The transverse-field Ising model on a triakis tetrahedron, at Γ = 1

With Pauli matrices on 8 sites, H = C − Γ Σ Xᵢ and C = Σ J ZᵢZⱼ over 18 bonds:
J = 2 on 2–8, 4–5
J = 1 on 1–4, 1–7, 2–3, 2–4, 2–6, 2–7, 3–6, 4–6, 4–7, 5–7, 6–7, 6–8
J = −1 on 1–2, 3–4, 5–6, 7–8
Bound the lowest energy E₀.

Bounds are rounded outwards (lower ones down, upper ones up), and the values g(b) are rounded down before they are summed. Errors come from the printed bounds.

C is least, −16, in 2 configurations, such as {1,2,5,6} down, which frustrates 2–6, 4–7. So −16 − 8×1 = −24 ≤ E₀ ≤ −16. Give each site half of its bonds' energy, of size at most ½Σ|J|. Xᵢ anticommutes with that, so E₀ ≥ −2×√(1² + 1.5²) − 2×√(1² + 2²) − 2×√(1² + 3²) − 2×√(1² + 3.5²) ≥ −21.683. That ignores frustration. Sharing out only 0.55C, and bounding the rest by C's minimum, E₀ ≥ −0.45×16 − 2×√(1² + 0.825²) − 2×√(1² + 1.1²) − 2×√(1² + 1.65²) − 2×√(1² + 1.925²) ≥ −20.964.

No off-diagonal element is positive, so E₀ ≥ min Hψ/ψ over configurations, for any ψ > 0 (Barta). Take ψ = r^(C/2) with r = 0.716. If flipping site i raises C by 2bᵢ, then Hψ/ψ = Σ g(bᵢ) with g(b) = −b/2 − 0.716ᵇ, which is at least −3.597 at b = 7, −3.135 at 6, −2.689 at 5, −2.263 at 4, −1.868 at 3, −1.513 at 2, −1.216 at 1, −1 at 0, −0.897 at −1, −0.951 at −2, −1.225 at −3, −1.805 at −4, −2.815 at −5, −4.423 at −6, −6.866 at −7. The worst configuration at each value of C:
C | configurations | down spins of the worst | Hψ/ψ
−16 | 2 | {1,2,5,6} | 2g(5) + 4g(4) + 2g(3) ≥ −18.166
−10 | 4 | {2,5,6} | 3g(4) + 3g(3) + g(2) + g(−3) ≥ −15.131
−8 | 10 | {1,2,5} | g(7) + 2g(3) + 3g(2) + g(1) + g(−4) ≥ −14.893
−6 | 16 | {1,5,6} | g(6) + g(4) + g(3) + g(2) + 2g(1) + g(0) + g(−5) ≥ −15.026
−4 | 40 | {2,3,5,6} | 2g(4) + 2g(2) + 2g(1) + 2g(−3) ≥ −12.434
−2 | 52 | {2,6} | g(4) + 2g(3) + g(2) + g(0) + g(−1) + g(−3) + g(−4) ≥ −12.439
0 | 26 | {3,4,5,7} | 2g(3) + 2g(1) + 2g(0) + 2g(−4) ≥ −11.778
2 | 28 | {1,6} | g(4) + 2g(1) + 2g(0) + g(−1) + g(−4) + g(−5) ≥ −12.212
4 | 36 | {1,3,5} | g(2) + 2g(1) + g(0) + g(−1) + g(−2) + g(−4) + g(−5) ≥ −11.413
6 | 24 | {1,5} | g(2) + 2g(1) + g(0) + g(−1) + g(−2) + g(−6) + g(−7) ≥ −18.082
8 | 10 | {5} | g(2) + 3g(−1) + 2g(−2) + g(−5) + g(−6) ≥ −13.344
10 | 4 | {1} | g(1) + g(−1) + 3g(−2) + g(−3) + g(−4) + g(−7) ≥ −14.862
12 | 4 | {} | 2g(−1) + 2g(−2) + 2g(−4) + 2g(−5) ≥ −12.936
So Barta's bound is E₀ ≥ −18.166.

The eigenvector certifies −17.03859 ≤ E₀ ≤ −17.03858. It has mean X ≈ 0.26, and weight ≈ 0.87 on the 2 minima of C. Optimized Barta and Rayleigh bounds, with sizes counted after symmetry, and errors from that upper end relative to the 1.03858 that it gains below −16:
  log ψ ∝ C (1 parameter): −18.157 (108%) and −16.797 (23%)
  a weight per bond (10 parameters): −17.388 (34%) and −16.898 (14%)
  + ZᵢZⱼ at distance 2 (16 parameters): −17.116 (7.5%) and −16.992 (4.5%)
  + any function of each bᵢ (27 parameters): −17.0484 (0.95%) and −17.0323 (0.60%)
Minimizing ⟨H⟩ subject only to ⟨O†O⟩ ≥ 0 needs no enumeration. It gives −17.224 (18%; 52 moments) with O spanned by 1 and single Paulis, −17.224 (18%; 135 moments) with bond ZZ too and −17.0424 (0.37%; 813 moments, 0.4 s) with all bond strings.

The two simple lower bounds at other fields, each retuned, with wC shared out among the sites and the rest bounded by C's minimum:
Γ | w | anticommutation ≥ | r | Barta ≥ | E₀ ≤
0.25 | 0.15 | −17.25 | 0.57 | −16.23 | −16.06
3 | 1 | −31.63 | 0.8534 | −28.81 | −26.34
10 | 1 | −82.70 | 0.9508 | −81.43 | −80.60